The Neumann gap of a polyomino of 20 squares

· A B C D · ·
· E F G H I ·
· J K L M N O
P Q R S · T ·

With ∂ψ/∂n = 0 on the boundary of these 20 unit squares, the continuum −∇² has λ₁ = 0. Bound λ₂. Where does the comparison with a graph lose?

Bounds are rounded outwards (lower ones down, upper ones up). Widths come from the printed bounds.

Let m be the mean of ψ on a square. Over adjacent pairs, Σ(m − m′)² ≤ ∫|∇ψ|², and the variance within the squares is at most ∫|∇ψ|²/π². Adding the variances between and within them gives 1/λ₂ ≤ 1/a + 1/π², where a is the gap of the squares' graph Laplacian.

Dropping AE, BF, DH, JK, KL, LM, MN, QR and RS leaves a tree. Join every pair of squares by its path. By Cauchy–Schwarz, 20/a is at most the largest total length of the paths through one link.

link | smaller side | sizes | each side's summed distances to it | total length
FG | EFJKPQR | 7, 13 | 13, 27 | 7×13 + 13×13 + 7×27 = 449
GH | HIMNOT | 6, 14 | 10, 31 | 6×14 + 14×10 + 6×31 = 410
EF | EJPQ | 4, 16 | 6, 43 | 4×16 + 16×6 + 4×43 = 332
HI | INOT | 4, 16 | 5, 46 | 4×16 + 16×5 + 4×46 = 328
CG | ABCD | 4, 16 | 4, 39 | 4×16 + 16×4 + 4×39 = 284
EJ | JPQ | 3, 17 | 3, 59 | 3×17 + 17×3 + 3×59 = 279
IN | NOT | 3, 17 | 2, 62 | 3×17 + 17×2 + 3×62 = 271
JQ | PQ | 2, 18 | 1, 76 | 2×18 + 18×1 + 2×76 = 206
BC | AB | 2, 18 | 1, 56 | 2×18 + 18×1 + 2×56 = 166
FK | KR | 2, 18 | 1, 50 | 2×18 + 18×1 + 2×50 = 154
GL | LS | 2, 18 | 1, 44 | 2×18 + 18×1 + 2×44 = 142
PQ | P | 1, 19 | 0, 94 | 19 + 94 = 113
NO | O | 1, 19 | 0, 80 | 19 + 80 = 99
NT | T | 1, 19 | 0, 80 | 19 + 80 = 99
AB | A | 1, 19 | 0, 74 | 19 + 74 = 93
KR | R | 1, 19 | 0, 68 | 19 + 68 = 87
LS | S | 1, 19 | 0, 62 | 19 + 62 = 81
CD | D | 1, 19 | 0, 58 | 19 + 58 = 77
HM | M | 1, 19 | 0, 54 | 19 + 54 = 73

So a ≥ 20/449 and λ₂ ≥ 0.0443. The full Laplacian has the diagonal (2, 3, 3, 2, 3, 4, 4, 4, 2, 3, 4, 4, 3, 4, 1, 1, 3, 3, 2, 1). With 0.217 taken off it, the pivots are 1.78, 2.22, 2.33, 1.35, 2.04, 2.37, 2.45, 2.19, 1.33, 1.97, 2.04, 1.85, 0.467, −3.86, 1.04, 0.783, 1.48, 2.67, 1.90, 0.0047. Only N's is negative, so a > 0.217 and λ₂ ≥ 0.212. From above, try a bilinear ψ with these corner values:

  ·  −8  −7  −2   3   5   ·   ·
  ·  −9  −7  −3   3   9  14   ·
  · −11  −9  −4   4  12  18  22
−18 −15 −11  −6   1  16  20  22
−18 −16 −12  −7  −5  21  20   ·

Summed from A to T, ∫|∇ψ|² = (16 + 124 + 184 + 136 + 48 + 136 + 298 + 322 + 256 + 112 + 174 + 376 + 844 + 208 + 64 + 40 + 102 + 156 + 220 + 76)/6 = 1946/3, ∫ψ² = (2170 + 874 + 94 + 964 + 2940 + 1258 + 148 + 1924 + 6448 + 4816 + 2112 + 244 + 2860 + 9904 + 15160 + 10120 + 6612 + 2994 + 754 + 13372)/36 = 21442/9 and ∫ψ = −1. Without its mean, ψ gives λ₂ ≤ 0.273. On triangles of diameter h, Crouzeix–Raviart elements with Liu's correction, and conforming linear ones, give these lower and upper bounds:

h | edges | lower | upper | width/upper | time
1 | 132 | 0.230 | 0.274 | 16% | 9 ms
1/2 | 504 | 0.242 | 0.259 | 6.6% | 20 ms
1/4 | 1968 | 0.2472 | 0.2537 | 2.6% | 40 ms
1/8 | 7776 | 0.2491 | 0.2517 | 1.0% | 0.3 s (also bounding λ₃ to λ₆)

Test each step on an accurate normalized trial state, of energy 0.2504 (uncertified). Its Σ(m − m′)² is 0.217, which is 87% of that energy. Its means carry 98.1% of the norm, and their Rayleigh quotient on the graph is 0.221, against a ≈ 0.218. The largest jumps in m are 0.19 at LM, 0.17 at MN, 0.14 at GH and 0.13 at HI.